Ground-state bootstrap of coupled anharmonic modes

On the whole of ℝ³, with ħ = 1, H = ½(p_x² + p_y² + p_z²) + V and
  V = −0.5x² + x⁴ + 0.5y² + 0.25y⁴ − 0.5z² + z⁴ − 0.1xy³ − 2xz.
Bound the ground energy E₀ on both sides.

Bounds, including derived ones, are rounded outwards (lower ones down, upper ones up). Widths, growth factors and percentages come from the printed numbers, and keep two significant digits.

The ground state is invariant under (x, y, z) → (−x, −y, −z). The partial derivatives of V are
  V_x = 4x³ − 0.1y³ − x − 2z
  V_y = −0.3xy² + y³ + y
  V_z = 4z³ − 2x − z
Stationarity, ⟨[H, O]⟩ = 0, gives
  O = xp_x: ⟨p_x²⟩ = 4⟨x⁴⟩ − 0.1⟨xy³⟩ − ⟨x²⟩ − 2⟨xz⟩
  O = yp_y: ⟨p_y²⟩ = −0.3⟨xy³⟩ + ⟨y⁴⟩ + ⟨y²⟩
  O = zp_z: ⟨p_z²⟩ = 4⟨z⁴⟩ − 2⟨xz⟩ − ⟨z²⟩
  O = xp_y − yp_x: −4⟨x³y⟩ − 0.3⟨x²y²⟩ + ⟨xy³⟩ + 0.1⟨y⁴⟩ + 2⟨xy⟩ + 2⟨yz⟩ = 0
  O = xp_z − zp_x: −4⟨x³z⟩ + 4⟨xz³⟩ + 0.1⟨y³z⟩ − 2⟨x²⟩ + 2⟨z²⟩ = 0
So E₀ = ⟨ε⟩, with ε = 3x⁴ − 0.3xy³ + 0.75y⁴ + 3z⁴ − x² − 4xz + y² − z².

Every state has ⟨O†O⟩ ≥ 0, and the ground state also has ⟨O†[H, O]⟩ ≥ 0, as O cannot lower its energy. For O = ∂_x + W, with a polynomial W, these are ⟨P⟩ ≥ 0 and ⟨N⟩ ≥ 0, where
  P = xV_x + W² − W_x, N = ½V_xx − 2WV_x + 0.5|∇W|², and likewise in the other variables.

From below:
  O = ∂_x + 1.2x − 0.8z: P₁ = 4x⁴ − 0.1xy³ + 0.44x² − 3.92xz + 0.64z² − 1.2
  O = ∂_y + 1.2y: P₂ = −0.3xy³ + y⁴ + 2.44y² − 1.2
  O = ∂_z − 0.8x + 1.2z: P₃ = 4z⁴ + 0.64x² − 3.92xz + 0.44z² − 1.2
  ε − 0.5P₁ − 0.5P₂ − 0.5P₃ = x⁴ − 0.1xy³ + 0.25y⁴ + z⁴ − 1.54x² − 0.08xz − 0.22y² − 1.54z² + 1.8
This equals 0.43 + vᵀGv, where the positive pivots of G's Gaussian elimination show that it is a sum of squares:
  v = (z², y², xz, xy, x², 1), G = [1, 0, 0, 0, −0.03, −0.77; 0, 0.25, 0, −0.05, −0.03, −0.11; 0, 0, 0.06, 0, 0, −0.04; 0, −0.05, 0, 0.06, 0, 0; −0.03, −0.03, 0, 0, 1, −0.77; −0.77, −0.11, −0.04, 0, −0.77, 1.37], pivots ≈ 1.0, 0.25, 0.060, 0.050, 0.99, 0.035
Hence E₀ ≥ 0.43.

From above:
  O = ∂_x + 2.7x − 0.3z: N₄ = −21.6x⁴ + 2.4x³z + 0.54xy³ − 0.06y³z + 11.4x² + 10.2xz − 1.2z² + 3.19
  O = ∂_y + 1.6y: N₅ = 0.96xy³ − 3.2y⁴ − 0.3xy − 1.7y² + 1.78
  O = ∂_z − 0.3x + 2.7z: N₆ = 2.4xz³ − 21.6z⁴ − 1.2x² + 10.2xz + 11.4z² + 3.19
  −ε − 0.17N₄ − 0.36N₅ − 0.17N₆ = 0.672x⁴ − 0.408x³z − 0.1374xy³ − 0.408xz³ + 0.402y⁴ + 0.0102y³z + 0.672z⁴ − 0.734x² + 0.108xy + 0.532xz − 0.388y² − 0.734z² − 1.7254
This equals −2.33 + vᵀGv:
  v = (z², yz, y², xz, xy, x², 1), G = [0.672, 0, −0.01, −0.204, −0.013, −0.08, −0.367; 0, 0.02, 0.0051, 0.013, 0.004, −0.008, 0; −0.01, 0.0051, 0.402, −0.004, −0.0687, −0.02, −0.194; −0.204, 0.013, −0.004, 0.16, 0.008, −0.204, 0.266; −0.013, 0.004, −0.0687, 0.008, 0.04, 0, 0.054; −0.08, −0.008, −0.02, −0.204, 0, 0.672, −0.367; −0.367, 0, −0.194, 0.266, 0.054, −0.367, 0.6046], pivots ≈ 0.67, 0.020, 0.40, 0.089, 0.027, 0.098, 0.029
Hence E₀ ≤ 2.33.

Give weight 1 to x, y and z and weight 2 to each momentum. Both conditions, for all O up to a total weight, and stationarity, for products of two such O, form a semidefinite program in the moments. Its least and greatest ⟨H⟩ bound E₀, and its duals are checked exactly. The width between the bounds is relative to the zero-point energy, E₀ − min V ≈ 2.62.

constraints | free moments | lower | upper | width | seconds
⟨V⟩ with position moments only | 21 | −1.1251 | none | — | 0.02
weight 2, without ⟨O†[H, O]⟩ ≥ 0 | 18 | 0.52 | none | — | 0.04
weight 2 (13 operators) | 18 | 0.52 | 2.26 | 0.66 | 0.05
weight 3 (32 operators) | 52 | 1.471 | 1.69 | 0.084 | 0.3
weight 4 (71 operators) | 109 | 1.49089 | 1.506 | 0.0058 | 3
weight 5 (140 operators) | 225 | 1.4911241 | 1.491188 | 2.4×10⁻⁵ | 40

Trial states give E₀ ≤ 1.66 (Hartree product) and E₀ ≤ 1.4911257 (24 oscillator states a variable). The bootstrap's upper bound passes the first at weight 4.

With constraints left out at weight 4, each bound's distance from the opposite end of the best interval, [1.4911241, 1.4911257], grows by the factor in brackets:

restriction | lower | upper
no O above weight 2 mixes three variables | 1.49089 (×1.0) | 1.506 (×1.0)
⟨O†O⟩ only without momenta | 1.04 (×1900) | 1.72 (×15)
⟨O†[H, O]⟩ ≥ 0 only to weight 3, stationarity kept | 1.471 (×85) | 1.69 (×13)
⟨O†O⟩ only to weight 3 | 1.479 (×51) | 1.61 (×8.0)
no O of weight 4 acts on y | 1.49054 (×2.5) | 1.519 (×1.9)

The same constraints bound other means. The further columns are uncertified.

mean of | certified at weight 4 | a loose optimum at weight 2, without ⟨O†[H, O]⟩ ≥ 0 | Hartree product state
x² | [0.3991, 0.4071] | 0.79 | 0.33
y² | [0.35557, 0.35581] | 0.42 | 0.35
z² | [0.3988, 0.4068] | 0.79 | 0.33
xy | [0.01102, 0.01170] | 0.016 | 0 within 10⁻⁴
yz | [0.00661, 0.00734] | 0.014 | 0 within 10⁻⁴
xz | [0.1736, 0.1832] | 0.54 | 0 within 10⁻⁴
x⁴ | [0.394, 0.406] | 0.62 | 0.28
p_x² | [0.830, 0.847] | 0.60 | 0.80

The variance of y is at least 0.355, so the dipole sum rule makes its polarizability at least 4 × 0.355² ≥ 0.504. A Gaussian with variances 0.31, 0.35 and 0.31 gives E₀ ≤ 1.698, above the best upper bound by 7.9% of the zero-point energy. The harmonic approximation min V + ½Σω, with min V ≈ −1.125 and ω ≈ 1, 2.45, 3.16, gives 2.18, which is provably too high.